Exactly solvable pieces for the SU(3) Heisenberg model on the J₁–J₂–J₃ honeycomb lattice, J = (1, 1/4, 1/2)

SU(3) spins, each with three colours, sit on the infinite J₁–J₂–J₃ honeycomb lattice. Its 2D cell has two sites (A1, A2), and A2(−1,0) is A2 shifted by (−1,0) cells. Each cell's twelve bonds form three symmetry classes:
class 1, J₁ = 1: A1–A2, A1–A2(−1,0), A1–A2(0,−1) (first neighbours, making a connected net)
class 2, J₂ = 1/4: A1–A1(1,0), A1–A1(0,1), A1–A1(1,−1), A2–A2(1,0), A2–A2(0,1), A2–A2(1,−1) (second neighbours, making separate nets)
class 3, J₃ = 1/2: A1–A2(1,−1), A1–A2(−1,1), A1–A2(−1,−1) (third neighbours, making separate nets)
H = Σ J Pᵢⱼ counts each bond once, and Pᵢⱼ swaps two sites' colours. Bound the ground-state energy per site, e.

Decimal bounds are rounded outwards (lower ones down, upper ones up). Gaps and percentages come from the printed numbers.

Let pₖ be the mean of ⟨P⟩ over class k. The classes have 3/2, 3 and 3/2 bonds per site, so e = (3/2)p₁ + (3/4)p₂ + (3/4)p₃. An operator inequality on a small piece, averaged over its symmetry copies, constrains p₁, p₂ and p₃ in any state. Minimizing e under such constraints gives a lower bound. A piece's sites are numbered as listed. The sum C of all swaps within a set equals Σ (column − row) over the boxes of its Young diagram, which has at most three rows, and subsets' diagrams combine by the Littlewood–Richardson rule. Diagrams are given by row lengths, in the order of the C terms.

Single bonds allow −1 ≤ p₁, p₂, p₃ ≤ 1, so e ≥ −3, with the optimum p = (−1, −1, −1).

Stars.
(a) On the four-arm star {A1, A2, A1(1,0), A2(−1,0), A2(0,−1)}, P₁₂+P₁₃+P₁₄+P₁₅ = C(1…5) − C(2…5) has minimum −2, at [2,2,1] [2,2] (C = −2, 0) and [3,1,1] [3,1] (C = 0, 2), and next −1, at [4,1] [4] (C = 5, 6). Its bonds 1–2, 1–4, 1–5 (class 1) and 1–3 (class 2) give 3p₁ + p₂ ≥ −2, which the last optimum's −4 violates.
(b) On the six-arm star {A1, A2, A2(−1,0), A2(0,−1), A2(1,−1), A2(−1,1), A2(−1,−1)}, P₁₂+P₁₃+P₁₄+P₁₅+P₁₆+P₁₇ = C(1…7) − C(2…7) has minimum −2, at [3,3,1] [3,3] (C = 1, 3), [4,2,1] [4,2] (C = 3, 5) and [5,1,1] [5,1] (C = 7, 9), and next −1. Its bonds 1–2, 1–3, 1–4 (class 1) and 1–5, 1–6, 1–7 (class 3) give 3p₁ + 3p₃ ≥ −2, which the last optimum's −6 violates.
(c) On the nine-arm star {A1, A2, A1(1,0), A1(−1,0), A1(0,1), A1(0,−1), A2(−1,0), A2(0,−1), A1(1,−1), A1(−1,1)}, P₁₂+P₁₃+P₁₄+P₁₅+P₁₆+P₁₇+P₁₈+P₁₉+P₁,₁₀ = C(1…10) − C(2…10) has minimum −2, at [5,4,1] [5,4] (C = 10, 12), [6,3,1] [6,3] (C = 13, 15), [7,2,1] [7,2] (C = 18, 20) and others, and next −1. Its bonds 1–2, 1–7, 1–8 (class 1) and 1–3, 1–4, 1–5, 1–6, 1–9, 1–10 (class 2) give 3p₁ + 6p₂ ≥ −2, which the last optimum's −9 violates.
By (a), (b) and (c), e = (3/20)(3p₁ + p₂) + (1/4)(3p₁ + 3p₃) + (1/10)(3p₁ + 6p₂) ≥ −3/10 − 1/2 − 1/5 = −1, now at p = (−2/3, 0, 0).

Simplices.
(d) On the 5-site simplex {A1, A2, A1(1,0), A2(0,−1), A2(1,−1)}, P₁₂+P₁₃+P₁₄+P₁₅+P₂₃+P₂₄+P₂₅+P₃₄+P₃₅+P₄₅ = C(1…5) has minimum −2, at [2,2,1], and next 0, at [3,1,1]. Its bonds 1–2, 1–4, 2–3, 3–5 (class 1), 1–3, 2–4, 2–5, 4–5 (class 2) and 1–5, 3–4 (class 3) give 4p₁ + 4p₂ + 2p₃ ≥ −2, which the last optimum's −8/3 violates.
The new optimum also rests on a piece of an earlier kind.
(e) On the three-arm star {A1, A2, A2(−1,0), A2(0,−1)}, P₁₂+P₁₃+P₁₄ = C(1…4) − C(2…4) has minimum −2, at [2,1,1] [2,1] (C = −2, 0), and next −1, at [3,1] [3] (C = 2, 3). Its three bonds of class 1 give 3p₁ ≥ −2, which the last optimum's −2 just meets.
By (e), (b) and (d), e = (1/8)(3p₁) + (1/8)(3p₁ + 3p₃) + (3/16)(4p₁ + 4p₂ + 2p₃) ≥ −1/4 − 1/4 − 3/8 = −7/8, now at p = (−2/3, 1/6, 0).

Complete multipartite pieces.
(f) On the complete bipartite graph of 3 + 3 sites {A1, A1(1,0), A1(1,−1), A2, A2(0,−1), A2(1,−1)}, P₁₄+P₁₅+P₁₆+P₂₄+P₂₅+P₂₆+P₃₄+P₃₅+P₃₆ = C(1…6) − C(4…6) − C(1…3) has minimum −3, at [2³] [2,1] [2,1] (C = −3, 0, 0), [3,2,1] [3] [2,1] (C = 0, 3, 0) and [3,3] [3] [3] (C = 3, 3, 3), up to swapping like groups of sites, and next −1. Its bonds 1–4, 1–5, 2–4, 2–6, 3–5, 3–6 (class 1) and 1–6, 2–5, 3–4 (class 3) give 6p₁ + 3p₃ ≥ −3, which the last optimum's −4 violates.
By (d) and (f), e = (3/16)(4p₁ + 4p₂ + 2p₃) + (1/8)(6p₁ + 3p₃) ≥ −3/8 − 3/8 = −3/4, now at p = (−1/3, 0, −1/3).

Pieces with weighted inner bonds.
(g) On the 7-site piece {A1, A2, A1(1,0), A1(0,1), A2(0,−1), A1(1,−1), A2(1,−1)}, 7(P₁₂+P₁₃+P₂₃) + 3(P₁₄+P₁₅+P₁₆+P₁₇+P₂₄+P₂₅+P₂₆+P₂₇+P₃₄+P₃₅+P₃₆+P₃₇) = 3C(1…7) − 3C(4…7) + 4C(1…3) has minimum −9, at [3,2,2] [2,1,1] [1³] (C = −1, −2, −3), [3,3,1] [2,2] [1³] (C = 1, 0, −3), [4,2,1] [3,1] [1³] (C = 3, 2, −3) and others, and next −3. Its five class-1, seven class-2 and three class-3 bonds, counted with their weights, give 23p₁ + 25p₂ + 9p₃ ≥ −9, which the last optimum's −32/3 violates.
By (b), (f) and (g), e = (1/20)(3p₁ + 3p₃) + (11/100)(6p₁ + 3p₃) + (3/100)(23p₁ + 25p₂ + 9p₃) ≥ −1/10 − 33/100 − 27/100 = −7/10, now at p = (−1/3, 1/15, −1/3).

Trial states give upper bounds.
A group of n sites, antisymmetrized in n colours, has P = −1 inside. Between groups of n and m sites with s colours in common, ⟨P⟩ = s/(nm).
Colour {A1, A2(0,−1)} with 1,2, {A2, A1(1,0)} with 1,3 and {A1(0,1), A2(0,1)} with 2,3, and repeat by (1,1) and (1,−2). Then p₁ = (3 × (−1) + 6 × 1/4)/9 = −1/6, p₂ = 1/4 and p₃ = (6 × 1/4 + 3 × 1/2)/9 = 1/3, so e ≤ 3/16 = 0.1875.
Colour {A1, A1(−1,0), A2(−1,0)} with 1,2,3 and {A2, A1(1,0), A2(1,0)} with 1,2,3, and repeat by (1,1) and (1,−2). Then p₁ = (4 × (−1) + 5 × 1/3)/9 = −7/27, p₂ = (2 × (−1) + 16 × 1/3)/18 = 5/27 and p₃ = 1/3, so e ≤ 0.
Random colours have e = 1, and the second state gains 1 on that.

Each row keeps the pieces above it, except in the last column. Gaps run from the exact fractions above to the 0 of the second state, relative to that gain.
pieces added | inequalities kept for these pieces (the strongest for each left side) | e ≥ | gap | e ≥ from these and single bonds
single bonds | 6 | −3.0000 | 300% | −3.0000
stars | 22 | −1.0000 | 100% | −1.0000
simplices | 7 | −0.8750 | 88% | −1.5000
complete multipartite pieces | 26 | −0.7500 | 75% | −0.9000
pieces with weighted inner bonds | 642 | −0.7000 | 70% | −0.7500
The last column also rests on:
  4p₁ + 5p₂ + 2p₃ ≥ −3, from equal weights on the complete multipartite graph of 1 + 1 + 5 sites {A1, A1(1,0), A2, A1(0,1), A2(0,−1), A1(1,−1), A2(1,−1)}
  12p₁ + 6p₂ + 6p₃ ≥ −6, from weights 3 (1–2, 1–3, 1–4, 1–5, 2–3, 2–4, 2–5) and 1 (3–4, 3–5, 4–5) on the 5-site simplex {A1, A1(1,0), A2, A2(0,−1), A2(1,−1)}
  for simplices, e = (3/4)p₁ + (3/8)p₃ + (3/16)(4p₁ + 4p₂ + 2p₃) ≥ −3/4 − 3/8 − 3/8 = −3/2
  for complete multipartite pieces, e = (3/20)(6p₁ + 3p₃) + (3/20)(4p₁ + 5p₂ + 2p₃) ≥ −9/20 − 9/20 = −9/10
  for pieces with weighted inner bonds, e = (1/8)(12p₁ + 6p₂ + 6p₃) ≥ −3/4
Of the inequalities kept in all rows together, 688 aren't printed above, as no bound in the table needs them.

So −0.7000 ≤ e ≤ 0.0000. The second state leaves slack 20/9 in (b), 22/9 in (f) and 32/3 in (g). Multiplied by 1/20, 11/100 and 3/100, that is 16%, 38% and 46% of the gap of 7/10. With e ≤ 0, single bonds and the lettered inequalities force −0.667 ≤ p₁ ≤ 0.889; p₂ ≥ −0.778.

Varying J₃ alone also uses:
  p₂ + 3p₃ ≥ −2, from equal weights on the four-arm star {A1, A1(1,0), A2(1,−1), A2(−1,1), A2(−1,−1)}
  3p₁ + 6p₂ + 3p₃ ≥ −2, from equal weights on the twelve-arm star {A1, A2, A1(1,0), A1(−1,0), A1(0,1), A1(0,−1), A2(−1,0), A2(0,−1), A1(1,−1), A1(−1,1), A2(1,−1), A2(−1,1), A2(−1,−1)}
  9p₁ − 3p₂ ≥ −6, from weights 3 (1–2, 1–3, 1–4) and −1 (2–3, 2–4, 3–4) on the tetrahedron {A1, A2, A2(−1,0), A2(0,−1)}
  7p₁ + 6p₂ + 2p₃ ≥ −3, from weights 2 (4–5, 4–6, 5–6) and 1 (1–4, 1–5, 1–6, 2–4, 2–5, 2–6, 3–4, 3–5, 3–6) on the 6-site piece {A1(0,1), A2(0,−1), A2(1,−1), A1, A2, A1(1,0)}
  12p₁ + 10p₂ ≥ −6, from weights 4 (1–2), 2 (1–3, 1–4, 1–5, 1–6, 2–3, 2–4, 2–5, 2–6) and 1 (3–4, 5–6) on the 6-site piece {A1, A2, A1(1,0), A1(0,1), A2(−1,0), A2(0,−1)}
  23p₁ + 18p₂ + 2p₃ ≥ −11, from weights 7 (1–2), 4 (1–3, 1–4, 1–5, 1–6, 2–3, 2–4, 2–5, 2–6) and 1 (3–5, 3–6, 4–5, 4–6) on the 6-site piece {A1, A2, A1(1,0), A2(−1,0), A1(0,1), A2(0,−1)}
The bound is then a broken line:
J₃ | optimal p | e ≥
0 to 5/77 | (−13/21, 1/7, 1/3) | −23/28 + (1/2)J₃
5/77 to 17/72 | (−45/73, 11/73, 17/73) | −237/292 + (51/146)J₃
17/72 to 3/8 | (−3/5, 2/15, 1/5) | −4/5 + (3/10)J₃
3/8 to 9/20 | (−5/9, 1/9, 1/9) | −3/4 + (1/6)J₃
9/20 to 18/25 | (−1/3, 1/15, −1/3) | −9/20 − (1/2)J₃
18/25 to 1 | (−3/14, 0, −19/42) | −9/28 − (19/28)J₃
1 to 2 | (0, 0, −2/3) | −J₃